Which solvable potential comes closest to the Buckingham polarization potential?

In the continuum in three dimensions, H = −∇² + V(r) (ħ = 1, mass ½), with V(r) = −300/(1 + r²)². With n radial nodes, bound the levels (n = 0, ℓ = 1), (n = 1, ℓ = 0), (n = 0, ℓ = 2) and (n = 2, ℓ = 0) by pointwise comparison with solvable potentials. Errors, in brackets, are relative to the binding energy.

Bounds are rounded outwards (lower ones down, upper ones up). Errors and the gap come from the printed numbers.

Let U be V plus the centrifugal term. If U − W ≥ c everywhere, min–max puts each level above c plus W's level, and U − W ≤ c puts it below. Each c is proved in interval arithmetic, for rounded parameters. Only some of the forms tried are listed. On each side the last is the best, leaving aside any that barely improves on a simpler one. Errors are measured from the middle of the node count's interval.

For n = 0, ℓ = 1, U = −300/(1 + r²)² + 2/r², and a validated node count gives −190.4511 < E < −190.4510.
- The Coulomb form, W = s(s − 1)/r² − b/r, has the level −b²/(2n + 2s)². With s = 2 and b = 26: W = 2/r² − 26/r and U − W ≥ −165.9, tightest at r ≈ 0.30. Adding −(26/4)² ≈ −42.3 gives E ≥ −209 (9.7%).
- The Pöschl–Teller form, W = α²s(s − 1)/sinh²(αr) − α²b(b + 1) sech²(αr), has the level −α²(b − s − 2n)² if b > s + 2n. With α = 1.5, s = 2 and b = 10.4: W = 4.5/sinh²(1.5r) − 266.76 sech²(1.5r) and U − W ≥ −31.7862, tightest at r ≈ 0.29. Adding −(1.5·8.4)² ≈ −158.7600 gives E ≥ −190.547 (0.050%).
- From below, the search found no gain from moving s away from 2 in the Coulomb form.
- The oscillator form, W = s(s − 1)/r² + b²r², has the level b(4n + 2s + 1). With s = 2 and b = 20.6: W = 2/r² + 424.36r² and U − W ≤ −290.07, tightest at r ≈ 0.35. Adding 20.6·5 ≈ 103.00 gives E ≤ −187.0 (1.8%).
- Pöschl–Teller, with α = 1.3, s = 2 and b = 13.4: W = 3.38/sinh²(1.3r) − 326.1024 sech²(1.3r) and U − W ≤ 29.915, tightest at r ≈ 0.36. Adding −(1.3·11.4)² ≈ −219.632 gives E ≤ −189.71 (0.39%).
- From above, the search found no gain from moving s away from 2 in the oscillator form.
The gap is 0.44%. This is how far the two best curves lie from U:
r | 0.14 | 0.22 | 0.33 | 0.46 | 0.61
probability inside r | 2% | 14% | 49% | 85% | 98%
Pöschl–Teller, below | 0.03 | 0.01 | 0.01 | 0.16 | 0.83
Pöschl–Teller, above | 1.84 | 0.93 | 0.05 | 0.68 | 4.26

For n = 1, ℓ = 0, U = −300/(1 + r²)², and a validated node count gives −156.001 < E < −156.000.
- Coulomb, with s = 1 and b = 26.1: W = −26.1/r and U − W ≥ −165.6, tightest at r ≈ 0.30. Adding −(26.1/4)² ≈ −42.6 gives E ≥ −209 (34%).
- Pöschl–Teller, with α = 1.5, s = 1 and b = 10.4: W = −266.76 sech²(1.5r) and U − W ≥ −33.245, tightest at r ≈ 0.19. Adding −(1.5·7.4)² ≈ −123.210 gives E ≥ −156.46 (0.29%).
- Oscillator, with s = 1 and b = 19: W = 361r² and U − W ≤ −280.42, tightest at r ≈ 0.43. Adding 19·7 ≈ 133.00 gives E ≤ −147.4 (5.5%).
- Pöschl–Teller, with α = 1.3, s = 1 and b = 13.2: W = −316.7736 sech²(1.3r) and U − W ≤ 21.6, tightest at r ≈ 0.43. Adding −(1.3·10.2)² ≈ −175.83 gives E ≤ −154.2 (1.2%).

For n = 0, ℓ = 2, U = −300/(1 + r²)² + 6/r², and a validated node count gives −151.984 < E < −151.983.
- Coulomb, with s = 3 and b = 46.6: W = 6/r² − 46.6/r and U − W ≥ −106.6, tightest at r ≈ 0.39. Adding −(46.6/6)² ≈ −60.3 gives E ≥ −167 (9.9%).
- Pöschl–Teller, with α = 1.5, s = 3 and b = 10.4: W = 13.5/sinh²(1.5r) − 266.76 sech²(1.5r) and U − W ≥ −28.937, tightest at r ≈ 0.38. Adding −(1.5·7.4)² ≈ −123.210 gives E ≥ −152.15 (0.11%).
- Oscillator, with s = 3 and b = 19: W = 6/r² + 361r² and U − W ≤ −280.42, tightest at r ≈ 0.43. Adding 19·7 ≈ 133.00 gives E ≤ −147.4 (3.0%).
- Pöschl–Teller, with α = 1.4, s = 3.01 and b = 11.8: W = 11.858196/sinh²(1.4r) − 296.0384 sech²(1.4r) and U − W ≤ 0.231, tightest at r ≈ 0.34. Adding −(1.4·8.79)² ≈ −151.438 gives E ≤ −151.20 (0.52%).

For n = 2, ℓ = 0, U = −300/(1 + r²)², and a validated node count gives −96.94 < E < −96.93.
- Pöschl–Teller, with α = 1.5, s = 1 and b = 10.5: W = −271.6875 sech²(1.5r) and U − W ≥ −29.96, tightest at r ≈ 0.55. Adding −(1.5·5.5)² ≈ −68.06 gives E ≥ −98.1 (1.2%).
- Oscillator, with s = 1 and b = 15.5: W = 240.25r² and U − W ≤ −248.68, tightest at r ≈ 0.60. Adding 15.5·11 ≈ 170.50 gives E ≤ −78.1 (19%).
- Pöschl–Teller, with α = 1.3, s = 1 and b = 12.7: W = −294.0431 sech²(1.3r) and U − W ≤ 6.58, tightest at r ≈ 0.60. Adding −(1.3·7.7)² ≈ −100.20 gives E ≤ −93.6 (3.4%).

By these comparisons, the step from (n = 0, ℓ = 1) up to (n = 1, ℓ = 0) is between 33.2 and 36.4, which proves their order.